Squares of differential operators for a position-dependent mass

(a) On the line, with p = −i d/dx, let H = (1/2)px²p + p² + 6x⁴ + (1/2)x. Enclose E₀, the infimum of ⟨H⟩.
(b) As in (a), with H = (1/2)px²p + p² + 6x⁴ + 2x.
(c) As in (a), with H = (1/2)px²p + p² + 6x⁴ + 3x.

Bounds are rounded outwards (lower ones down, upper ones up). Gaps and percentages come from the rounded numbers as printed.

(a) H is real, so take ψ real. Products are reduced by parts: ∫fψψ′ = −½∫f′ψ².

The squares
  6‖x²ψ − (1/36)ψ′ − (19/72)ψ‖² = ⟨(1/216)p² + 6x⁴ − (19/6)x² + (1/3)x + 361/864⟩
  (1/2)‖xψ′‖² = ⟨(1/2)px²p⟩
  (215/216)‖ψ′ + (378/215)xψ + (13/215)ψ‖² = ⟨(215/216)p² + (1323/430)x² + (91/430)x − 81101/46440⟩
  (58/645)‖xψ − (1/4)ψ‖² = ⟨(58/645)x² − (29/645)x + 29/5160⟩
add up to ⟨H − 127/96⟩, so E₀ ≥ 127/96 > 1.322.

Mixing xψ′ into the squares does better:
  6‖x²ψ + (17/60)xψ′ − (1/60)ψ′ − (1/15)ψ‖² = ⟨(289/600)px²p − (17/300)pxp + (1/600)p² + 6x⁴ − (59/10)x² + (1/5)x + 7/50⟩
  (11/600)‖xψ′ + (17/11)ψ′ + (30/11)xψ + (8/11)ψ‖² = ⟨(11/600)px²p + (17/300)pxp + (289/6600)p² + (3/22)x² − (3/110)x − 89/1100⟩
  (21/22)‖ψ′ + (73/30)xψ + (8/105)ψ‖² = ⟨(21/22)p² + (37303/6600)x² + (292/825)x − 53527/23100⟩
  (67/600)‖xψ − (8/67)ψ‖² = ⟨(67/600)x² − (2/75)x + 8/5025⟩
These add up to ⟨H − 10583/4690⟩, so E₀ ≥ 10583/4690 > 2.256.

The state e^(−5x²/4) has ⟨px²p⟩ = 3/4, ⟨p²⟩ = 5/4, ⟨x⁴⟩ = 3/25 and ⟨x⟩ = 0, so E₀ ≤ 3/8 + 5/4 + 18/25 = 469/200 = 2.345.

So 2.256 ≤ E₀ ≤ 2.345, a gap of 4.1% of the height above the least value of H's Weyl symbol (2.18). Numerically (uncertified) E₀ ≈ 2.3258. On the same scale the lower bounds 1.322 and 2.256 miss it by 46% and 3.2%, and the upper by 0.88%.

(b) The squares
  6‖x²ψ − (1/10)ψ′ − (3/10)ψ‖² = ⟨(3/50)p² + 6x⁴ − (18/5)x² + (6/5)x + 27/50⟩
  (1/2)‖xψ′‖² = ⟨(1/2)px²p⟩
  (47/50)‖ψ′ + (90/47)xψ + (11/47)ψ‖² = ⟨(47/50)p² + (162/47)x² + (198/235)x − 4109/2350⟩
  (36/235)‖xψ − (5/36)ψ‖² = ⟨(36/235)x² − (2/47)x + 5/1692⟩
add up to ⟨H − 217/180⟩, so E₀ ≥ 217/180 > 1.205.

Mixing xψ′ into the squares does better:
  6‖x²ψ + (13/48)xψ′ − (1/16)ψ′ − (1/12)ψ‖² = ⟨(169/384)px²p − (13/64)pxp + (3/128)p² + 6x⁴ − (47/8)x² + (3/4)x + 17/96⟩
  (23/384)‖xψ′ + (39/23)ψ′ + (96/23)xψ + (28/23)ψ‖² = ⟨(23/384)px²p + (13/64)pxp + (507/2944)p² + (24/23)x² + (5/46)x − 901/2208⟩
  (37/46)‖ψ′ + (359/148)xψ + (81/296)ψ‖² = ⟨(37/46)p² + (128881/27232)x² + (29079/27232)x − 205967/108928⟩
  (117/1184)‖xψ + (29/78)ψ‖² = ⟨(117/1184)x² + (87/1184)x + 841/61568⟩
These add up to ⟨H − 877/416⟩, so E₀ ≥ 877/416 > 2.108.

The state e^(−4(x + 1/6)²/3) has ⟨px²p⟩ = 85/108, ⟨p²⟩ = 4/3, ⟨x⁴⟩ = 2851/20736 and ⟨x⟩ = −1/6, so E₀ ≤ 85/216 + 4/3 + 2851/3456 − 1/3 = 7667/3456 < 2.219.

So 2.108 ≤ E₀ ≤ 2.219, a gap of 4.3% of the height above the least value of H's Weyl symbol (2.60). Numerically (uncertified) E₀ ≈ 2.1964. On the same scale the lower bounds 1.205 and 2.108 miss it by 38% and 3.4%, and the upper by 0.87%.

(c) The squares
  6‖x²ψ − (1/6)ψ′ − (13/48)ψ‖² = ⟨(1/6)p² + 6x⁴ − (13/4)x² + 2x + 169/384⟩
  (1/2)‖xψ′‖² = ⟨(1/2)px²p⟩
  (5/6)‖ψ′ + (39/20)xψ + (11/40)ψ‖² = ⟨(5/6)p² + (507/160)x² + (143/160)x − 2999/1920⟩
  (13/160)‖xψ + (17/26)ψ‖² = ⟨(13/160)x² + (17/160)x + 289/8320⟩
add up to ⟨H − 1809/1664⟩, so E₀ ≥ 1809/1664 > 1.087.

Mixing xψ′ into the squares does better:
  6‖x²ψ + (17/60)xψ′ − (1/15)ψ′ − (1/12)ψ‖² = ⟨(289/600)px²p − (17/75)pxp + (2/75)p² + 6x⁴ − (61/10)x² + (4/5)x + 11/60⟩
  (11/600)‖xψ′ + (68/11)ψ′ + (180/11)xψ + (40/11)ψ‖² = ⟨(11/600)px²p + (17/75)pxp + (578/825)p² + (54/11)x² + (87/55)x − 277/165⟩
  (3/11)‖ψ′ + 2xψ + (17/30)ψ‖² = ⟨(3/11)p² + (12/11)x² + (34/55)x − 1511/3300⟩
  (1/10)‖xψ‖² = ⟨(1/10)x²⟩
These add up to ⟨H − 293/150⟩, so E₀ ≥ 293/150 > 1.953.

The state e^(−3(x + 1/4)²/2) has ⟨px²p⟩ = 27/32, ⟨p²⟩ = 3/2, ⟨x⁴⟩ = 115/768 and ⟨x⟩ = −1/4, so E₀ ≤ 27/64 + 3/2 + 115/128 − 3/4 = 265/128 < 2.071.

So 1.953 ≤ E₀ ≤ 2.071, a gap of 4.1% of the height above the least value of H's Weyl symbol (2.90). Numerically (uncertified) E₀ ≈ 2.0268. On the same scale the lower bounds 1.087 and 1.953 miss it by 32% and 2.5%, and the upper by 1.5%.